3-state Potts model on the kagome lattice, with J₁, J₂, J₃′ and J₄

The infinite kagome lattice consists of the integer points (x, y) with x and y not both even, with metric R² = x² + xy + y². Each site has one of 3 colours s, and H = Σ J δ(sᵢ, sⱼ), counting each pair once, with couplings labelled by symmetry class.

class | R² | example | pairs per site
1 | 1 | (1,0) to (0,1) | 2
2 | 3 | (−1,0) to (0,1) | 2
3′ | 4 | (−1,0) to (1,0), no site at its midpoint | 1
4 | 7 | (3,0) to (0,1) | 4

Bound the ground-state energy per site, E₀, for (J₁, J₂, J₃′, J₄) = (8, −8, 9, −8), (10, 9, 2, −4) and (20, 20, 22, 7).

With spatial averages P = ⟨δ(sᵢ, sⱼ)⟩, the energy per site is E = 2J₁P₁ + 2J₂P₂ + J₃′P₃′ + 4J₄P₄. An inequality that holds in every state of a small cluster can be averaged over all the cluster's symmetry images. That makes it a linear constraint on these moments in any configuration, periodic or not. Below, a, b, c, … are the values on a cluster's sites, in order, and brackets give the classes of their pairs. Each step adds a constraint that the last optimum violates, and minimizes E again. The steps were picked from a wider search, with the final certificate known.

For (8, −8, 9, −8), E = 16P₁ − 16P₂ + 9P₃′ − 32P₄. Term by term, E ≥ −48 at the moments (P₁, P₂, P₃′, P₄) = (0, 1, 0, 1).
On the triangle a (−1,0), b (0,1), c (1,1) [bc in class 1; ab in 2; ac in 4], weights −1, 1, 1 give ⟨Σ N²⟩ = 3 + 2P₁ − 2P₂ − 2P₄ ≥ 1, or L₁ = 1 + P₁ − P₂ − P₄ ≥ 0. Here N is the total weight of the sites of one colour, and 3 integers with a given sum have the least Σ N² when as equal as possible. It was −1 at the last optimum; now linear programming gives E ≥ −32 at (0, 0, 0, 1).
On the triangle a (−1,−1), b (1,0), c (0,1) [bc in 1; ab, ac in 4], weights −1, 1, 1 give ⟨Σ N²⟩ = 3 + 2P₁ − 4P₄ ≥ 1, or L₂ = 1 + P₁ − 2P₄ ≥ 0. It was −1, but (1, 1, 0, 1) still reaches −32.
On (1,0), (3,0), (0,1) [ac in 1; ab in 3′; bc in 4], weights 1, 1, −1 give ⟨Σ N²⟩ = 3 − 2P₁ + 2P₃′ − 2P₄ ≥ 1, or L₃ = 1 − P₁ + P₃′ − P₄ ≥ 0. It was −1; now E ≥ −80/3 at (1/3, 2/3, 0, 2/3).
The certificate is E + 80/3 = 16L₁ + (16/3)L₂ + (16/3)L₃ + (11/3)P₃′, in which no term is negative. From above, a search of periodic cells suggests colour 1 at (3,0), (0,1), (1,1), (1,2), (1,3), (2,3); otherwise colour 2, with periods (4,0), (0,4) (12-site 2×2 cell). Per cell 8 of 24, 16 of 24, 0 of 12 and 32 of 48 pairs are alike, which matches the optimum, so E₀ = −80/3.
Relative to the ordering energy (a uniformly random configuration’s energy minus this one’s), −23/3 + 80/3 = 19, the gap went 112%, 28%, 28%, 0, and dropping one constraint reopens it to 28% (L₁), 28% (L₂) or 28% (L₃). For general couplings the multipliers are −2J₂ on L₁, (2J₁ + 4J₂ − 4J₄)/3 on L₂, (−4J₁ − 2J₂ − 4J₄)/3 on L₃ and (4J₁ + 2J₂ + 3J₃′ + 4J₄)/3 on P₃′. Varying J₃′ alone, the proof holds for J₃′ ≥ 16/3. Below 16/3 the structure is beaten by colour 1 everywhere, with moments (1, 1, 1, 1).

For (10, 9, 2, −4), E = 20P₁ + 18P₂ + 2P₃′ − 16P₄. With L₁ to L₃, E ≥ −8 at (0, 0, 0, 1/2).
On a (1,−1), b (−1,0), c (1,0), d (0,1) [ac, cd in 1; ab, ad, bd in 2; bc in 3′], unit weights give ⟨Σ N²⟩ = 4 + 4P₁ + 6P₂ + 2P₃′ ≥ 4+1+1, or L₄ = −1 + 2P₁ + 3P₂ + P₃′ ≥ 0. It was −1; now E ≥ −6 at (0, 0, 1, 1/2).
On a (1,−1), b (1,0), c (3,0), d (0,1) [ab, bd in 1; ad in 2; bc in 3′; ac, cd in 4], weights 1, 1, −1, 1 give ⟨Σ N²⟩ = 4 + 4P₁ + 2P₂ − 2P₃′ − 4P₄ ≥ 1+1, or L₅ = 1 + 2P₁ + P₂ − P₃′ − 2P₄ ≥ 0. It was −1; now E ≥ −10/3 at (1/3, 0, 1/3, 2/3).
On (1,−1), (3,0), (0,1) [ac in 2; ab, bc in 4], weights 1, −1, 1 give ⟨Σ N²⟩ = 3 + 2P₂ − 4P₄ ≥ 1, or L₆ = 1 + P₂ − 2P₄ ≥ 0. It was −1/3; now E ≥ −22/7 at (1/7, 1/7, 2/7, 4/7).
On a (0,−1), b (−1,0), c (1,0), d (−1,1), e (0,1) [ab, bd, ce, de in 1; ac, ad, be, cd in 2; ae, bc in 3′], unit weights give ⟨Σ N²⟩ = 5 + 8P₁ + 8P₂ + 4P₃′ ≥ 4+4+1, or L₇ = −1 + 2P₁ + 2P₂ + P₃′ ≥ 0. It was −1/7; now E ≥ −7/3 at (1/6, 1/6, 1/3, 7/12).
On a (1,0), b (0,1), c (1,1), d (2,1), e (1,2) [ab, ac, bc, cd, ce, de in 1; ad, be in 2; ae, bd in a further class 3, with R² = 4], unit weights give ⟨Σ N²⟩ = 5 + 12P₁ + 4P₂ + 4P₃ ≥ 4+4+1, or −1 + 3P₁ + P₂ + P₃ ≥ 0. On a (−1,−1), b (1,−1), c (1,0), d (−2,1), e (0,1) [bc, ce in 1; ad, be in 2; ab, de in 3; ac, ae, bd, cd in 4], weights −1, 1, 1, −1, 1 give ⟨Σ N²⟩ = 5 + 4P₁ + 4P₂ − 8P₄ − 4P₃ ≥ 1, or 1 + P₁ + P₂ − 2P₄ − P₃ ≥ 0. Adding these two cancels P₃ and leaves 4P₁ + 2P₂ − 2P₄ ≥ 0, or L₈ = 2P₁ + P₂ − P₄ ≥ 0. It was −1/12; now E ≥ −2 at (1/4, 0, 1/2, 1/2).
The certificate is E + 2 = 2L₅ + 4L₆ + 4L₇ + 4L₈. Take colour 1 at (1,−5), (2,−5), (−1,−3), (2,−3), (3,−3), (−1,−2), (5,−2), (−4,−1), (−1,−1), (3,−1), (−5,0), (1,0), (7,0), (−3,1), (0,1), (3,1), (4,1), (7,1), (−3,2), (−3,3), (−1,3), (1,3), (4,3), (5,3), (1,4), (−2,5), (1,5), (5,5), (3,6), (−1,7), (2,7), (1,9); colour 2 at (0,−5), (−1,−4), (1,−3), (4,−3), (1,−2), (−3,−1), (−2,−1), (1,−1), (4,−1), (6,−1), (3,0), (−5,1), (−2,1), (−1,1), (1,1), (6,1), (−5,2), (3,2), (5,2), (−5,3), (0,3), (2,3), (7,3), (−3,4), (−1,4), (5,4), (2,5), (4,5), (−1,6), (1,6), (1,8), (0,9); otherwise colour 3, with periods (8,−8), (4,12) (96-site cell). Per cell 48 of 192, 16 of 192, 32 of 96 and 208 of 384 pairs are alike, and the moments are (1/4, 1/12, 1/3, 13/24), so −2 ≤ E₀ ≤ −3/2. The gap, 2·(1/6) + 4·(1/24) = 1/2, comes from L₅ = 1/6 and L₈ = 1/24. The search did not close it.
Relative to the ordering energy, 8 + 3/2 = 19/2, the gap went 68%, 47%, 19%, 17%, 8.8%, 5.3%, and dropping one constraint widens it to 19% (L₆) or 8.8% (L₈). Dropping just L₅ or L₇ costs nothing. The simpler choice of colour 1 at (1,−2), (3,−2), (−2,−1), (−1,−1), (1,0), (3,0), (0,1), (3,1), (−1,2), (5,2), (1,3), (4,3), (1,4), (3,4), (−2,5), (5,5); colour 2 at (0,−1), (1,−1), (4,−1), (5,−1), (−2,1), (1,1), (2,1), (5,1), (−2,3), (−1,3), (2,3), (3,3), (−1,5), (0,5), (3,5), (4,5); otherwise colour 3, with periods (8,0), (0,8) (48-site 4×4 cell) has moments (1/4, 1/24, 5/12, 1/2), so the certificate's nonzero terms are L₅ = 1/8, L₆ = 1/24 and L₈ = 1/24, and it lies 2·(1/8) + 4·(1/24) + 4·(1/24) = 7/12 above the lower bound.

For (20, 20, 22, 7), E = 40P₁ + 40P₂ + 22P₃′ + 28P₄. With L₁ to L₈, E ≥ 20 at (0, 1/2, 0, 0).
On the sites of L₅, unit weights give ⟨Σ N²⟩ = 4 + 4P₁ + 2P₂ + 2P₃′ + 4P₄ ≥ 4+1+1, or L₉ = −1 + 2P₁ + P₂ + P₃′ + 2P₄ ≥ 0. It was −1/2, but (1/2, 0, 0, 0) still reaches 20.
On a (0,−1), b (−1,0), c (1,0), d (0,1), e (1,1), with [ab] for δ(a, b), add these lines, whose means follow the arrows:
  2[ab] + [cd] + [ce] + [de] → 5P₁
  2([ac] + [bd]) → 4P₂
  2([ad] + [bc]) → 4P₃′
  2([ae] + [be]) → 4P₄
Over 3⁵ states the least sum is 3, so L₁₀ = −3 + 5P₁ + 4P₂ + 4P₃′ + 4P₄ ≥ 0. It was −1/2; now E ≥ 62/3 at (1/3, 0, 1/3, 0).
The certificate is E − 62/3 = (50/3)L₇ + (4/3)L₁₀ + (4/3)P₂ + (68/3)P₄. Take colour 1 where y ≡ 0, 2 mod 4; colour 2 for 1; otherwise colour 3 (6-site cell). Per cell 4 of 12, 0 of 12, 2 of 6 and 0 of 24 pairs are alike, which matches the optimum, so E₀ = 62/3.
Relative to the ordering energy, 130/3 − 62/3 = 68/3, the gap went 2.9%, 2.9%, 0, and dropping one constraint reopens it to 2.9% (L₁₀). Dropping just L₇ costs nothing. As P₃′ = 1/3 − (5/3)L₇ + (2/3)L₁₀ + (2/3)P₂ − (8/3)P₄, any configuration within ε of E₀ has 1/3 − (2/17)ε ≤ P₃′ ≤ 1/3 + (1/2)ε.

The searches whose results were kept took 1 s.